Low levels of a sum of two powers in six dimensions, bounded by tangent power laws

In the continuum in six dimensions, H = −∇² + V(r) (ħ = 1, mass ½), with V(r) = r − 1/r^(3/2). A level (n,ℓ) has n radial nodes and angular momentum ℓ. Bound (0,0), (0,1), (0,2), (1,1), (0,3), (2,0), (0,4), (2,1) and (1,3), with errors relative to each level's kinetic energy.

Bounds are rounded outwards (lower ones down, upper ones up). Errors and gaps come from the printed numbers.

Here V′ = 1.5/r^(5/2) + 1 is positive, and V″ = −3.75/r^(7/2). If V is a convex function of h(r), each tangent c + a h lies below V and bounds every level from below, by min–max. Concavity gives upper bounds. Any contact radius t is valid. The tables round the best t, and give the tangent's a and c, the level in the potential a h, and the bound that results. Errors are measured from the middle of the node count's intervals, in the last table.

For h = r², rV″ − V′ = −5.25/r^(5/2) − 1 is negative, so V is concave in h. Then a = 0.75/t^(7/2) + 0.5/t and c = 0.5t − 1.75/t^(3/2). The oscillator gives E ≤ c + M√a, with M = 4n + 2ℓ + 6. This is best where t³V′ = 1.5√t + t³ equals 0.5M².
level | M | t | a | c | level of a h | upper | error
(0,0) | 6 | 2.5 | 0.2304 | 0.807 | 2.880 | 3.69 | 14%
(0,1) | 8 | 3.1 | 0.1756 | 1.229 | 3.352 | 4.59 | 9.1%
(0,2) | 10 | 3.6 | 0.1474 | 1.544 | 3.839 | 5.39 | 6.7%
(1,1) | 12 | 4.1 | 0.12733 | 1.839 | 4.282 | 6.13 | 16%
(0,3) | 12 | 4.1 | 0.12733 | 1.839 | 4.282 | 6.13 | 5.5%
(2,0) | 14 | 4.6 | 0.11229 | 2.123 | 4.691 | 6.82 | 22%
(0,4) | 14 | 4.6 | 0.112288 | 2.1226 | 4.6913 | 6.814 | 4.2%
(2,1) | 16 | 5 | 0.102683 | 2.3435 | 5.1271 | 7.48 | 18%
(1,3) | 16 | 5 | 0.102683 | 2.3435 | 5.1271 | 7.48 | 11%

For h = −1/r^(3/2), rV″ + 5V′/2 = 2.5 is positive, so V is convex in h. Then a = 1 + 2t^(5/2)/3 and c = 5t/3. By scaling, E ≥ c + ε a⁴, where ε is a node-count bound for −∇² − 1/r^(3/2).
level | ε | t | a | c | level of a h | lower | error
(0,0) | −0.00062845 | 2.1 | 5.260 | 3.500 | −0.481 | 3.01 | 33%
(0,1) | −0.000074616 | 2.7 | 8.9858 | 4.500 | −0.486 | 4.01 | 26%
(0,2) | −0.000015549 | 3.3 | 14.188 | 5.5000 | −0.6301 | 4.86 | 21%
(1,1) | −0.00002495 | 3.1 | 12.28 | 5.1667 | −0.5674 | 4.59 | 58%
(0,3) | −0.0000044912 | 3.8 | 19.77 | 6.333 | −0.686 | 5.64 | 18%
(2,0) | −0.000045079 | 2.9 | 10.55 | 4.833 | −0.558 | 4.27 | 89%
(0,4) | −0.0000016062 | 4.3 | 26.56 | 7.167 | −0.799 | 6.36 | 15%
(2,1) | −0.000010162 | 3.4 | 15.21 | 5.667 | −0.544 | 5.12 | 77%
(1,3) | −0.0000021846 | 4.1 | 23.69 | 6.833 | −0.688 | 6.14 | 42%

For h = r, V″ = −3.75/r^(7/2) is negative, so V is concave in h. Then a = 1.5/t^(5/2) + 1 and c = −2.5/t^(3/2). By scaling, E ≤ c + ε a^(2/3), where ε is a node-count bound for −∇² + r.
level | ε | t | a | c | level of a h | upper | error
(0,0) | 3.8176 | 2.4 | 1.1681 | −0.6724 | 4.2343 | 3.562 | 4.7%
(0,1) | 4.6582 | 3 | 1.09623 | −0.4811 | 4.9524 | 4.472 | 2.0%
(0,2) | 5.4291 | 3.5 | 1.06545 | −0.3818 | 5.6635 | 5.282 | 1.0%
(1,1) | 5.9858 | 3.9 | 1.04994 | −0.3246 | 6.1835 | 5.859 | 2.9%
(0,3) | 6.1487 | 4 | 1.04688 | −0.3125 | 6.3394 | 6.027 | 0.62%
(2,0) | 6.5416 | 4.3 | 1.039 | −0.280 | 6.711 | 6.44 | 5.3%
(0,4) | 6.8285 | 4.5 | 1.034919 | −0.26189 | 6.98655 | 6.7247 | 0.40%
(2,1) | 7.1899 | 4.7 | 1.03132 | −0.2454 | 7.3393 | 7.094 | 2.8%
(1,3) | 7.3215 | 4.8 | 1.0297 | −0.2377 | 7.4658 | 7.229 | 1.1%

A validated node count gives the true levels. They are shown with the gap between the best bounds above, the uncertified kinetic energy and mean radius, and the local power 1 + rV″/V′ there:
level | E between | envelope gap | ⟨T⟩ | ⟨r⟩ | power
(0,0) | 3.4938 and 3.4939 | 38% | 1.45 | 2.39 | 0.64
(0,1) | 4.4383 and 4.4384 | 28% | 1.67 | 3.00 | 0.78
(0,2) | 5.2621 and 5.2622 | 22% | 1.90 | 3.54 | 0.85
(1,1) | 5.7985 and 5.7986 | 61% | 2.09 | 3.90 | 0.88
(0,3) | 6.0139 and 6.0140 | 18% | 2.12 | 4.03 | 0.89
(2,0) | 6.317 and 6.318 | 94% | 2.30 | 4.25 | 0.90
(0,4) | 6.71547 and 6.71548 | 16% | 2.33 | 4.50 | 0.92
(2,1) | 7.0241 and 7.0242 | 80% | 2.48 | 4.71 | 0.92
(1,3) | 7.2003 and 7.2004 | 44% | 2.50 | 4.82 | 0.93

Of the eight steps between these levels in order of energy, the envelopes prove (0,0) < (0,1) and (0,1) < (0,2).